Bounds on the spread of a 4a″ hole in HOAu

HOAu lies in the yz plane, with z pointing from O to Au and H on the +y side. It has O–H = 0.97 Å, O–Au = 1.97 Å and ∠HOAu = 104°. Ĥ is the Coulomb Hamiltonian of 6 electrons (22 more are frozen) in 9 orbitals: 9a′² 4a″² 10a′² of Hartree–Fock (RHF) in def2-TZVP (whose core potential replaces a further 60 electrons, not counted in the labels), and the span of their 6 most occupied MP2 natural virtuals. Its rounded integrals define a finite-basis problem, not the continuum one. Energies are in eV, with totals counted from E(RHF) = −210.222 Eh. The Fock levels are 9a′ −12.65, 4a″ −11.12, 10a′ −10.29, 11a′ 8.37, 12a′ 17.43, 5a″ 18.72, 13a′ 33.48, 6a″ 35.29 and 14a′ 35.47. Percentages are uncertified weights of vectors in excitations i → a of the RHF determinant (only the largest are listed).

ψ is the lowest of 1292 ¹A′ states (in Cs). An electron is suddenly removed from 4a″. Bound the probability F(t) that the ion is left less than t above ψ, from k Lanczos steps on the normalized hole state. Their diagonal and off-diagonal elements a_k and b_k are fixed by its first 2k energy moments (ψ comes from an untimed, verified diagonalization). Bounds are rounded outwards. Widths are taken from the printed bounds; other table entries, intermediate steps and diagnostics use unrounded values.

The 4a″ spin orbital has occupation 0.9927, and its hole spreads over 936 ²A″ states with mean a₁ = 11.430, against Koopmans' 11.12. The variance, b₁² = 5.628², is 36% 4a″ 10a′ → 11a′, 20% 4a″² → 5a″ and 16% 4a″² → 6a″. By Cantelli, F(3) ≤ 5.628²/(5.628² + 8.430²) ≈ 0.309 and F(27) ≥ 15.570²/(5.628² + 15.570²) ≈ 0.884.

With a₂ = 38.893 and b₂ = 13.514, the orthonormal polynomials at t = 15 are p₁ = 3.570/5.628 = 0.6343 and p₂ = (−23.893×0.6343 − 5.628)/13.514 = −1.5379. So a line at 15 can hold at most 1/(1 + 0.6343² + 1.5379²) ≈ 0.266. It does so when the Lanczos matrix is extended to 3×3 with the diagonal element 15 − 13.514×0.6343/(−1.5379) ≈ 20.6, which gives the rounded weights 0.7149 at 9.1, 0.2655 at 15 and 0.0196 at 46.8. By the Chebyshev–Markov–Stieltjes inequalities, its weight below t, without and with that line, encloses the true one: F(15) is in [0.714, 0.981]. No gap is needed.

The chain goes on with (a, b) = (48.5, 21.2), (66.4, 24.3), …, and 32 steps take 10 ms. The table bounds F(t), and its last row the most that any cell of a fine partition of the energy axis can hold:
t | k = 1 | k = 2 | k = 4 | k = 8 | k = 16 | k = 32
3 | [0, 0.309] | [0, 0.063] | [0, 0.004] | [0, 0.001] | [0, 0.001] | [0, 0.001]
7 | [0, 0.618] | [0, 0.271] | [0, 0.035] | [0, 0.001] | [0, 0.001] | [0, 0.001]
9 | [0, 0.843] | [0, 0.678] | [0, 0.279] | [0, 0.002] | [0, 0.001] | [0, 0.001]
11 | [0, 0.995] | [0.042, 0.976] | [0.489, 0.945] | [0.920, 0.925] | [0.924, 0.925] | [0.924, 0.925]
13 | [0.072, 1] | [0.474, 0.979] | [0.839, 0.948] | [0.923, 0.925] | [0.924, 0.925] | [0.924, 0.925]
15 | [0.286, 1] | [0.714, 0.981] | [0.890, 0.951] | [0.924, 0.926] | [0.924, 0.925] | [0.924, 0.925]
19 | [0.643, 1] | [0.866, 0.984] | [0.916, 0.962] | [0.924, 0.929] | [0.924, 0.925] | [0.924, 0.925]
27 | [0.884, 1] | [0.931, 0.992] | [0.934, 0.989] | [0.966, 0.974] | [0.969, 0.971] | [0.970, 0.971]
any one line | ≤ 1 | ≤ 0.98 | ≤ 0.95 | ≤ 0.93 | ≤ 0.93 | ≤ 0.93

Diagonalization (uncertified) finds the main lines 0.92 at 10.02 (91% 4a″ hole), 0.021 at 21.64 (57% 9a′ 4a″ → 11a′), 0.023 at 22.26 (48% 4a″ 10a′ → 11a′) and 0.018 at 34.31 (43% 4a″² → 5a″). By k = 32, at least 7% of the 4a″ hole is provably outside its strongest line.

For each hole, the same bounds on F at a window's two ends bound the weight in it:
hole | occupation | a₁ | b₁ | k | heaviest Ritz line | window | weight in it
9a′ | 0.996 | 12.90 | 3.63 | 32 | 0.970 at 12.41 | 10 to 14 | [0.974, 0.975]
4a″ | 0.993 | 11.43 | 5.63 | 32 | 0.924 at 10.02 | 8 to 12 | [0.924, 0.925]
10a′ | 0.988 | 10.74 | 3.77 | 32 | 0.966 at 10.20 | 8 to 12 | [0.966, 0.967]